Ising model on the hyperoctagon lattice, with J₁, J₂, J₃, J₄ and J₄′

The infinite hyperoctagon lattice has sites (1,0,−1), (0,0,0), (−1,1,0), (0,−1,1), repeated with periods (2,2,2), (2,−2,2) and (−2,2,2), with metric R² = x² + y² + z². Each site has a spin σ = ±1, and H = Σ J σᵢσⱼ, counting each pair once, with couplings labelled by symmetry class.

class | R² | example | pairs per site
1 | 2 | (0,0,0) to (−1,1,0) | 3/2
2 | 6 | (2,1,−1) to (0,0,0) | 3
3 | 10 | (0,0,0) to (3,1,0) | 3
4 | 12 | (0,0,0) to (−2,2,2) | 3
4′ | 12 | (0,0,0) to (2,2,2) | 1

Bound the ground-state energy per site, E₀, for (J₁, J₂, J₃, J₄, J₄′) = (−4, 1, 1, 1, −1), (20, 2, −4, 1, 2), (−8, 2, 1, −1, 1) and (6, 2, −1, 1, −2).

With spatial averages C = ⟨σᵢσⱼ⟩, the energy per site is E = (3/2)J₁C₁ + 3J₂C₂ + 3J₃C₃ + 3J₄C₄ + J₄′C₄′. An inequality that holds in every state of a small cluster can be averaged over all the cluster's symmetry images. That makes it a linear constraint on these moments in any configuration, periodic or not. Below, a, b, c, … are the values on a cluster's sites, in order, and brackets give the classes of their pairs. Each step adds a constraint that the last optimum violates, and minimizes E again. The steps were picked from a wider search, with the final certificate known.

For (−4, 1, 1, 1, −1), E = −6C₁ + 3C₂ + 3C₃ + 3C₄ − C₄′. Term by term, E ≥ −16 at the moments (C₁, C₂, C₃, C₄, C₄′) = (1, −1, −1, −1, 1).
On the triangle a (1,0,−1), b (0,0,0), c (−1,1,0) [ab, bc in class 1; ac in 2], ⟨(a−b+c)²⟩ = 3 − 4C₁ + 2C₂ ≥ 1, as the sum is odd, so L₁ = 1 − 2C₁ + C₂ ≥ 0. It was −2 at the last optimum; now linear programming gives E ≥ −10 at (1, 1, −1, −1, 1).
On the triangle a (0,0,0), b (−1,1,0), c (1,−1,2) [ab in 1; ac in 2; bc in 4], (b+c−a)² ≥ 1 gives L₂ = 1 − C₁ − C₂ + C₄ ≥ 0. It was −2, but (1/3, −1/3, −1, −1, 1) still reaches −10.
On (1,−1,−2), (0,0,0), (3,1,0) [ab in 2; bc in 3; ac in 4], (a+b+c)² ≥ 1 gives L₃ = 1 + C₂ + C₃ + C₄ ≥ 0. It was −4/3; now E ≥ −38/5 at (3/5, 1/5, −1, −1/5, 1).
On (0,0,0), (3,1,0), (1,−1,2) [ac in 2; ab in 3; bc in 4′], (a+b−c)² ≥ 1 gives L₄ = 1 − C₂ + C₃ − C₄′ ≥ 0. It was −6/5; now E ≥ −46/7 at (3/7, −1/7, −1/7, −5/7, 1).
On the tetrahedron a (2,2,2), b (0,0,0), c (2,−2,2), d (4,0,0) [bc, cd, da in 4; ab in 4′], one of a = b, b ≠ c, c ≠ d, d ≠ a must fail. Their failure rates obey (1 − C₄′)/2 + 3(1 + C₄)/2 ≥ 1, or L₅ = 2 + 3C₄ − C₄′ ≥ 0. It was −8/7; now E ≥ −13/2 at (1/2, 0, −1/2, −1/2, 1/2).
On a (1,0,−1), b (−2,1,−1), c (0,0,0), d (0,−1,1), e (−1,2,1) [ac, cd in 1; ad, bc, be, ce in 2; ab, de in 3; ae, bd in 4], ⟨(a+b−c+d+e)²⟩ = 5 − 4C₁ + 4C₃ + 4C₄ ≥ 1, so L₆ = 1 − C₁ + C₃ + C₄ ≥ 0. It was −1/2; now E ≥ −6 at (1/3, −1/3, −1/3, −1/3, 1).
The certificate is E + 6 = (5/2)L₁ + (5/4)L₃ + (3/4)L₄ + (1/4)L₅ + L₆, in which no term is negative. From above, a search of periodic cells suggests σ = −1 only at (1,0,−1), (2,1,−1), (0,0,0), (3,1,0), (3,2,1), (0,3,1), (2,2,2), (1,3,2), with periods (0,4,0), (4,0,4), (4,0,−4) (16-site cell). Per cell 8 of 24, 32 of 48, 32 of 48, 32 of 48 and 0 of 16 pairs are antiparallel, which matches the optimum, so E₀ = −6.
Relative to the ordering energy (a uniformly random configuration’s energy minus this one’s), 6, the gap went 167%, 67%, 67%, 27%, 9.5%, 8.3%, 0, and dropping one constraint reopens it to 67% (L₁), 17% (L₃) or 8.3% (L₆). Dropping just L₄ or L₅ costs nothing. For general couplings the multipliers are (2J₂ − J₁ − J₃ − J₄ − J₄′)/2 on L₁, (2J₁ + 8J₂ + 5J₃ − J₄ − J₄′)/4 on L₃, (3J₃ − 3J₄ − 3J₄′)/4 on L₄, (3J₄ − 3J₃ − J₄′)/4 on L₅ and (2J₃ + 2J₄ + 2J₄′ − J₁ − 4J₂)/2 on L₆. Varying J₄′ alone, the proof holds for −2 ≤ J₄′ ≤ 0. Above 0 the structure is beaten by σ = −1 only where y ≡ 0, 1 mod 4 (8-site cell), with moments (1/3, −1/3, 1/3, −1, −1).

For (20, 2, −4, 1, 2), E = 30C₁ + 6C₂ − 12C₃ + 3C₄ + 2C₄′. With L₁ to L₆, E ≥ −53 at (−1, −1, 1, −1, −1).
On the sites of L₁, (a+b+c)² ≥ 1 gives L₇ = 1 + 2C₁ + C₂ ≥ 0. It was −2; now E ≥ −41 at (−1, 1, 1, −1, −1).
On (1,0,−1), (0,0,0), (3,1,0) [ab in 1; ac in 2; bc in 3], (a+b−c)² ≥ 1 gives L₈ = 1 + C₁ − C₂ − C₃ ≥ 0. It was −2; now E ≥ −29 at (−1/3, −1/3, 1, −1, −1).
On the sites of L₃, (a−b+c)² ≥ 1 gives L₉ = 1 − C₂ − C₃ + C₄ ≥ 0. It was −2/3; now E ≥ −27 at (−1/3, −1/3, 1, −1/3, −1).
On the sites of L₄, (b+c−a)² ≥ 1 gives L₁₀ = 1 − C₂ − C₃ + C₄′ ≥ 0. It was −2/3; now E ≥ −77/3 at (−1/3, −1/3, 1, −1/3, −1/3).
On the tetrahedron a (3,2,1), b (3,1,0), c (0,0,0), d (0,3,1) [ab in 1; bc, cd, da in 3], one of a ≠ b, b = c, c = d, d = a must fail. Their failure rates obey (1 + C₁)/2 + 3(1 − C₃)/2 ≥ 1, or L₁₁ = 2 + C₁ − 3C₃ ≥ 0. It was −4/3; now E ≥ −47/2 at (−1/2, 0, 1/2, −1/2, −1/2).
On a (1,0,−1), b (2,1,−1), c (0,0,0), d (3,1,0), e (0,−1,1), f (1,−1,2), g (2,2,2), add these lines, whose means follow the arrows:
  2(bd + ef) + ab + ac + ce → 7C₁
  ae + bc − 2dg → 0, in class 2
  −2fg − 3bg → −5C₃
  3be → 3C₄
  2df − cg → C₄′
  2(bf + de) − ag − 3eg → 0, in a further class 5, with R² = 14
Over 2⁷ states the least sum is −6, so L₁₂ = 6 + 7C₁ − 5C₃ + 3C₄ + C₄′ ≥ 0. It was −2; now E ≥ −43/2 at (−1/2, 0, 1/2, 1/6, −1/2).
On a (1,0,−1), b (0,0,0), c (3,1,0), d (3,2,1), e (1,−1,2) [ab, cd in 1; ac, be in 2; ae, bc in 3; ad in 4; ce in 4′; bd, de in 5], ⟨(c+d+e−a−b)²⟩ = 5 + 4C₁ − 4C₂ − 4C₃ − 2C₄ + 2C₄′ ≥ 1, so L₁₃ = 2 + 2C₁ − 2C₂ − 2C₃ − C₄ + C₄′ ≥ 0. It was −2/3; now E ≥ −21 at (−1/2, 0, 1/2, 0, 0).
The certificate is E + 21 = (35/4)L₇ + (5/4)L₈ + L₁₁ + (5/4)L₁₂ + (3/4)L₁₃. Take σ = −1 only at (0,0,0), (3,1,0), (3,2,1), (0,3,1), (−2,2,2), (1,3,2), (1,0,3), (2,1,3), with periods (4,4,0), (4,0,4), (0,4,4) (16-site cell). Per cell 18 of 24, 24 of 48, 12 of 48, 24 of 48 and 8 of 16 pairs are antiparallel, which matches the optimum, so E₀ = −21.
Relative to the ordering energy, 21, the gap went 152%, 95%, 38%, 29%, 22%, 12%, 2.4%, 0, and dropping one constraint reopens it to 79% (L₇), 3.0% (L₈), 6.3% (L₁₁), 12% (L₁₂) or 2.4% (L₁₃). For general couplings the multipliers are (9J₁ + 12J₂ + 6J₃ − 24J₄ − 8J₄′)/16 on L₇, (9J₁ − 36J₂ + 6J₃ − 32J₄′)/16 on L₈, (12J₂ − 3J₁ − 18J₃ − 12J₄ − 4J₄′)/16 on L₁₁, (3J₄ + J₄′)/4 on L₁₂ and (3J₄′ − 3J₄)/4 on L₁₃. Varying J₂ alone, the proof holds for 2/3 ≤ J₂ ≤ 23/9. Below 2/3 the structure is beaten by σ = −1 only where 2x + y ≡ 0, 1 mod 4 (8-site cell), with moments (−1, 1, −1, −1, −1).

For (−8, 2, 1, −1, 1), E = −12C₁ + 6C₂ + 3C₃ − 3C₄ + C₄′. With L₁ to L₁₃, E ≥ −13 at (1, 1, −1, 1, −1).
On the sites of L₈, (b+c−a)² ≥ 1 gives L₁₄ = 1 − C₁ − C₂ + C₃ ≥ 0. It was −2, but (1/3, −1/3, −1, 1, −1) still reaches −13.
On the sites of L₂, (a−b+c)² ≥ 1 gives L₁₅ = 1 − C₁ + C₂ − C₄ ≥ 0. It was −2/3; now E ≥ −11 at (1/3, −1/3, −1, 1/3, −1).
On the sites of L₄, (a+b+c)² ≥ 1 gives L₁₆ = 1 + C₂ + C₃ + C₄′ ≥ 0. It was −4/3; now E ≥ −29/3 at (1/3, −1/3, −1, 1/3, 1/3).
On a (1,0,−1), b (2,1,−1), c (0,0,0), d (3,2,1), e (0,3,1) [ab, ac in 1; bc, bd in 2; ce, de in 3; ad in 4; be in 4′; ae, cd in 5], ⟨(b+c+d+e−a)²⟩ = 5 − 4C₁ + 4C₂ + 4C₃ − 2C₄ + 2C₄′ ≥ 1, so L₁₇ = 2 − 2C₁ + 2C₂ + 2C₃ − C₄ + C₄′ ≥ 0. It was −4/3; now E ≥ −26/3 at (2/3, 1/3, 0, 2/3, −2/3).
On a (1,0,−1), b (2,1,−1), c (0,0,0), d (−1,1,0), e (0,−1,1), f (−1,2,1), g (1,−1,2), k (2,2,2) [ab, ac, cd, ce, df, eg in 1; ad, ae, bc, cf, cg, de in 2; ag, bd, bk, ef, fk, gk in 3; af, be, dg in 4; ck in 4′; ak, bf, bg, dk, ek, fg in 5], ⟨(b+2c+f+g+k−a−d−e)²⟩ = 11 − 18C₁ + 18C₂ − 6C₄ + 4C₄′ ≥ 1, so L₁₈ = 5 − 9C₁ + 9C₂ − 3C₄ + 2C₄′ ≥ 0. It was −4/3; now E ≥ −17/2 at (1/2, 0, −1/2, 1/2, 1/2).
On a (1,0,−1), b (2,1,−1), c (0,0,0), d (−1,1,0), e (3,1,0), f (−1,2,1), g (3,2,1), k (0,3,1), l (2,2,2), m (1,3,2), add:
  −(ab + ac + be + cd + fk + gl + km + lm) − 2(df + eg) → −12C₁
  bg + cf + dk + el → 4C₂
  bd + ce + fl + gk → 4C₃
  −(af + ag + dm + em) → −4C₄
Over 2¹⁰ states the least sum is −8, so L₁₉ = 2 − 3C₁ + C₂ + C₃ − C₄ ≥ 0. It was −1/2; now E ≥ −23/3 at (5/9, 1/9, −1/3, 1/9, −1/3).
The certificate is E + 23/3 = (4/3)L₁ + (2/3)L₁₄ + (1/3)L₁₇ + (1/3)L₁₈ + (5/3)L₁₉. Take σ = −1 only at (1,0,−1), (2,1,−1), (0,0,0), (−1,1,0), (0,−1,1), (−1,2,1), (1,−1,2), (−2,2,2), (1,0,3), (2,1,3), (0,0,4), (3,1,4), with periods (4,4,0), (4,−4,0), (2,2,6) (24-site cell). Per cell 8 of 36, 32 of 72, 48 of 72, 32 of 72 and 16 of 24 pairs are antiparallel, which matches the optimum, so E₀ = −23/3.
Relative to the ordering energy, 23/3, the gap went 70%, 70%, 43%, 26%, 13%, 11%, 0, and dropping one constraint reopens it to 2.5% (L₁), 1.9% (L₁₄), 1.1% (L₁₇), 5.8% (L₁₈) or 11% (L₁₉). As C₄′ = −1/3 − (4/3)L₁ + (7/3)L₁₄ − (1/3)L₁₇ + (2/3)L₁₈ − (5/3)L₁₉, any configuration within ε of E₀ has −1/3 − ε ≤ C₄′ ≤ −1/3 + (7/2)ε.

For (6, 2, −1, 1, −2), E = 9C₁ + 6C₂ − 3C₃ + 3C₄ − 2C₄′. With L₁ to L₁₉, E ≥ −293/27 at (−1/27, −25/27, 53/81, −1/3, 1).
On the sites of L₄, (a−b+c)² ≥ 1 gives L₂₀ = 1 + C₂ − C₃ − C₄′ ≥ 0. It was −128/81; now E ≥ −223/25 at (−3/25, −19/25, 13/25, −19/25, −7/25).
On the sites of L₂, (a+b+c)² ≥ 1 gives L₂₁ = 1 + C₁ + C₂ + C₄ ≥ 0. It was −16/25; now E ≥ −157/19 at (−9/19, −1/19, 7/19, −9/19, 11/19).
On the sites of L₁₇, ⟨(a+b+c+d−e)²⟩ = 5 + 4C₁ + 4C₂ − 4C₃ + 2C₄ − 2C₄′ ≥ 1, so L₂₂ = 2 + 2C₁ + 2C₂ − 2C₃ + C₄ − C₄′ ≥ 0. It was −16/19; now E ≥ −7 at (−11/17, 5/17, 1/17, −7/17, 13/17).
On the sites of L₁₈, ⟨(a+b+2c+d+e+f+g−k)²⟩ = 11 + 18C₁ + 18C₂ + 6C₄ − 4C₄′ ≥ 1, so L₂₃ = 5 + 9C₁ + 9C₂ + 3C₄ − 2C₄′ ≥ 0. It was −16/17; now E ≥ −45/7 at (−11/21, 5/21, 5/21, −11/21, 3/7).
On a (1,0,−1), b (2,1,−1), c (0,0,0), d (−1,1,0), e (0,−1,1), f (−1,2,1), g (1,−1,2), k (2,2,2), add:
  ab + ac + cd + ce + df + eg → 6C₁
  bc + cf + cg → 3C₂
  −(bk + fk + gk) → −3C₃
  af + be + dg → 3C₄
  −2ck → −2C₄′
  bf + bg + fg − (ak + dk + ek) → 0, in class 5
Over 2⁸ states the least sum is −5, so L₂₄ = 5 + 6C₁ + 3C₂ − 3C₃ + 3C₄ − 2C₄′ ≥ 0. It was −4/7; now E ≥ −70/11 at (−6/11, 1/11, 4/11, −2/11, 2/11).
On the sites of L₁₉, add:
  ab + ac + be + cd + df + eg + fk + gl + km + lm → 10C₁
  −(bd + bl + ce + ck + fl + gk) → −6C₃
  af + ag + dm + em → 4C₄
Over 2¹⁰ states the least sum is −8, so L₂₅ = 4 + 5C₁ − 3C₃ + 2C₄ ≥ 0. It was −2/11; now E ≥ −19/3 at (−5/9, 1/9, 1/3, −1/9, 1/3).
The certificate is E + 19/3 = L₈ + (2/3)L₂₂ + (11/18)L₂₃ + (1/18)L₂₄ + (1/6)L₂₅. Take σ = −1 only at (2,1,−1), (1,4,−1), (0,0,0), (−1,1,0), (3,2,1), (0,3,1), (−2,2,2), (1,3,2), (1,0,3), (2,1,3), (−1,1,4), (0,4,4), with periods (4,4,0), (4,−4,0), (2,2,6) (24-site cell). Per cell 28 of 36, 32 of 72, 24 of 72, 40 of 72 and 8 of 24 pairs are antiparallel, which matches the optimum, so E₀ = −19/3.
Relative to the ordering energy, 19/3, the gap went 71%, 41%, 30%, 11%, 1.5%, 0.48%, 0, and dropping one constraint reopens it to 2.6% (L₂₂), 11% (L₂₃), 0.55% (L₂₄) or 0.48% (L₂₅). Dropping just L₈ costs nothing. The simpler choice of σ = −1 only at (0,0,0), (3,1,0), (3,2,1), (0,3,1), (−2,2,2), (1,3,2), (1,0,3), (2,1,3), with periods (4,4,0), (4,0,4), (0,4,4) (16-site cell) has moments (−1/2, 0, 1/2, 0, 0), so the certificate's nonzero terms are L₂₃ = 1/2 and L₂₄ = 1/2, and it lies (11/18)·(1/2) + (1/18)·(1/2) = 1/3 above the lower bound.

The searches whose results were kept took 0.5 s, with candidate clusters and inequalities already listed.